A band-filling lower bound for the Kondo lattice model on the two-leg ladder at n = 1

Spin-½ electrons move on an infinite one-dimensional lattice with sites A and B in each cell. Each site i also has a localized spin ½, labelled i′. Each cell's bonds, with the far end's cell offset in brackets, are of two types:
  α (legs): A–A(1), B–B(1)
  β (rungs): A–B
Each site has three bonds.

  H = −Σ_bonds t T_ij + Σ_sites J_K S_i·S_i′,

with T_ij = Σ_σ (c†_iσ c_jσ + h.c.), n_i = n_i↑ + n_i↓ and S_i the spin at i. Here t = 1 and J_K = 1.5. There is n = 1 electron per site, and e is the ground-state energy per site. How well does Pauli's principle for composite fermions bound e?

Bounds are rounded outwards (lower ones down, upper ones up). Gaps and percentages come from the printed numbers.

All sites are equivalent, so a ground state averaged over lattice symmetries and spin rotations has ⟨n_iσ⟩ = 1/2. Let F_i = (S_i′·σ)c_i, with σ the Pauli matrices, and y = S_i·S_i′. Summed over spin, c†F = 2y and F†F = (3/4)n_i − 2y. The mean anticommutators are 1 for c and 3/4 − 2⟨y⟩ for F, with no cross term, and ⟨y⟩ ≥ −3/4 makes the latter at most 9/4. For any μ and λ, H − (μ − 3λ/4)N is a quadratic form in (c, F), and each level ε of the hopping matrix gives it the block [[ε − μ, 0.375 + λ/2], [0.375 + λ/2, λ]]. Since 0 ≤ A†A ≤ {A, A†} for any sum A of these operators, the matching block of occupations lies between 0 and diag(1, 9/4). Its least energy f is the sum of the negative eigenvalues of that diagonal matrix times the form's block. They solve E² − τE + D = 0, with τ the product's trace and D its determinant. With both spins,
  e ≥ μ − 0.75λ + 2 avg f(ε),
where avg is the mean over the levels.

At wave number k the levels solve ε² + (4 cos k)ε + 1 + 2 cos 2k = 0. Let w sum the products of t over the walks of j steps from A to each site. By j:
    1: 1 on A(−1), B, A(1). Σw² = 3.
    2: 3 on A; 2 on B(−1), B(1); 1 on A(−2), A(2). Σw² = 19.
    3: 7 on B; 6 on A(−1), A(1); 3 on B(−2), B(2); 1 on A(−3), A(3). Σw² = 141.
    4: 19 on A; 16 on B(−1), B(1); 10 on A(−2), A(2); 4 on B(−3), B(3); 1 on A(−4), A(4). Σw² = 1107.
    5: 51 on B; 45 on A(−1), A(1); 30 on B(−2), B(2); 15 on A(−3), A(3); 5 on B(−4), B(4); 1 on A(−5), A(5). Σw² = 8953.
    6: 141 on A; 126 on B(−1), B(1); 90 on A(−2), A(2); 50 on B(−3), B(3); 21 on A(−4), A(4); 6 on B(−5), B(5); 1 on A(−6), A(6). Σw² = 73789.
The moment M_j = avg ε^j is (−1)^j w at the start, and M_2j = Σw². So M_2 = 3, M_4 = 19, M_6 = 141 and M_8 = 1107, and odd ones vanish.

A site's |t| add up to 3, so x = ε/3 lies in [−1, 1], and any polynomial p(x) ≤ f there gives a bound. It suffices that p ≤ 0, p ≤ τ and p² − τp + D ≥ 0, which exact root isolation confirms. The mean of x^j is M_j/3^j.
  μ = −0.2, λ = 0.1: τ = ε + 0.425, D = 0.225ε − 2313/6400, p = −1.14x² + 1.503x − 0.496, and −0.275 + 2(−0.496 − 1.14 × 1/3) gives e ≥ −2.0270.
  μ = −0.2, λ = 0.1: τ = ε + 0.425, D = 0.225ε − 2313/6400, p = 0.422x⁴ − 0.067x³ − 1.443x² + 1.531x − 0.444, and −0.275 + 2(−0.444 − 1.443 × 1/3 + 0.422 × 19/81) gives e ≥ −1.9271.
  μ = −0.1, λ = 0.1: τ = ε + 0.325, D = 0.225ε − 2457/6400, p = −0.272x⁶ + 0.113x⁵ + 0.812x⁴ − 0.239x³ − 1.571x² + 1.64x − 0.485, and −0.175 + 2(−0.485 − 1.571 × 1/3 + 0.812 × 19/81 − 0.272 × 47/243) gives e ≥ −1.9167.
For the last, with each entry rounded from its exact value:
ε | τ | D | roots | f | p
−3 | −2.675 | −1.059 | −3.025, 0.350 | −3.025 | −3.030
−2.25 | −1.925 | −0.890 | −2.310, 0.385 | −2.310 | −2.316
−1.5 | −1.175 | −0.721 | −1.620, 0.445 | −1.620 | −1.625
−0.75 | −0.425 | −0.553 | −0.986, 0.561 | −0.986 | −0.986
0 | 0.325 | −0.384 | −0.478, 0.803 | −0.478 | −0.485
0.75 | 1.075 | −0.215 | −0.172, 1.247 | −0.172 | −0.174
1.5 | 1.825 | −0.046 | −0.025, 1.850 | −0.025 | −0.038
2.25 | 2.575 | 0.122 | 0.048, 2.527 | 0 | −0.004
3 | 3.325 | 0.291 | 0.090, 3.235 | 0 | −0.002

Upper bounds come from trial states. Uncorrelated sites, filled at random so as to minimize just the on-site terms, have energy −1.125. A Fermi sea among frozen local spins (hardly any net spin) gives e ≤ −1.5200. Matrix-product states of bond dimension 16, 40 and 100 give e ≤ −1.6536, −1.7218 and −1.7399. A gap is the distance from a lower bound to −1.7399, relative to the energy −1.125 + 1.7399 = 0.6149 gained over the uncorrelated sites.

Higher degrees use longer walks:
highest degree allowed | μ | λ | lower bound | gap | seconds
2 | −0.2 | 0.1 | −2.0270 | 47% | 0.2
4 | −0.2 | 0.1 | −1.9271 | 30% | 0.1
6 | −0.1 | 0.1 | −1.9167 | 29% | 0.2
8 | −0.12 | 0.06 | −1.9047 | 27% | 0.2
12 | −0.11 | 0.06 | −1.9031 | 27% | 0.3
16 | −0.12 | 0.06 | −1.9029 | 27% | 0.4
24 | −0.11 | 0.06 | −1.9028 | 26% | 0.8

Bounding the two parts of H separately gives −1.4434 for the free band (at degree 24) and −1.125 for the on-site term, or −2.5684 together, a gap of 135%. The table's last row closes 80% of that. With λ = 0, which leaves out the identity for F†F, degree 24 gives −1.9295 in place of −1.9028.

Anderson's bound instead spreads one cell of H over equivalent terms of an operator h on the sites A0 A1 B1 A2, numbered from 1, and takes its lowest level over all particle numbers. Sites are named by position, so B1 is site B of cell 1. The best weights round to
  h = −2(T_12 + T_24)/2 − T_23 + 3 S_2·S_2′.
With 0, 1, 2, … electrons the lowest levels are about 0.00, −3.19, −3.843, −3.843, −3.843, −3.843, −3.843, −3.19, 0.00. The proved minimum gives e ≥ −3.8430/2 = −1.9215.
Below, n varies, and new upper bounds are from mean-field states.
n | separate parts | degree 24 | cluster | upper bound
1/4 | −0.9834 | −0.8326 | −0.9271 | −0.7277
1/2 | −1.7055 | −1.3803 | −1.5720 | −1.1763
3/4 | −2.2045 | −1.7258 | −1.8437 | −1.4029
1 | −2.5684 | −1.9028 | −1.9215 | −1.7399
The cluster never beats the degree-24 bound here.

Result: −1.9028 ≤ e ≤ −1.7399, a gap of 26%. The lower bound comes from band filling at degree 24, by a separate certificate that is not shown. The best mean-field energy found, −1.5200, is too high by 0.2199 to 0.3828.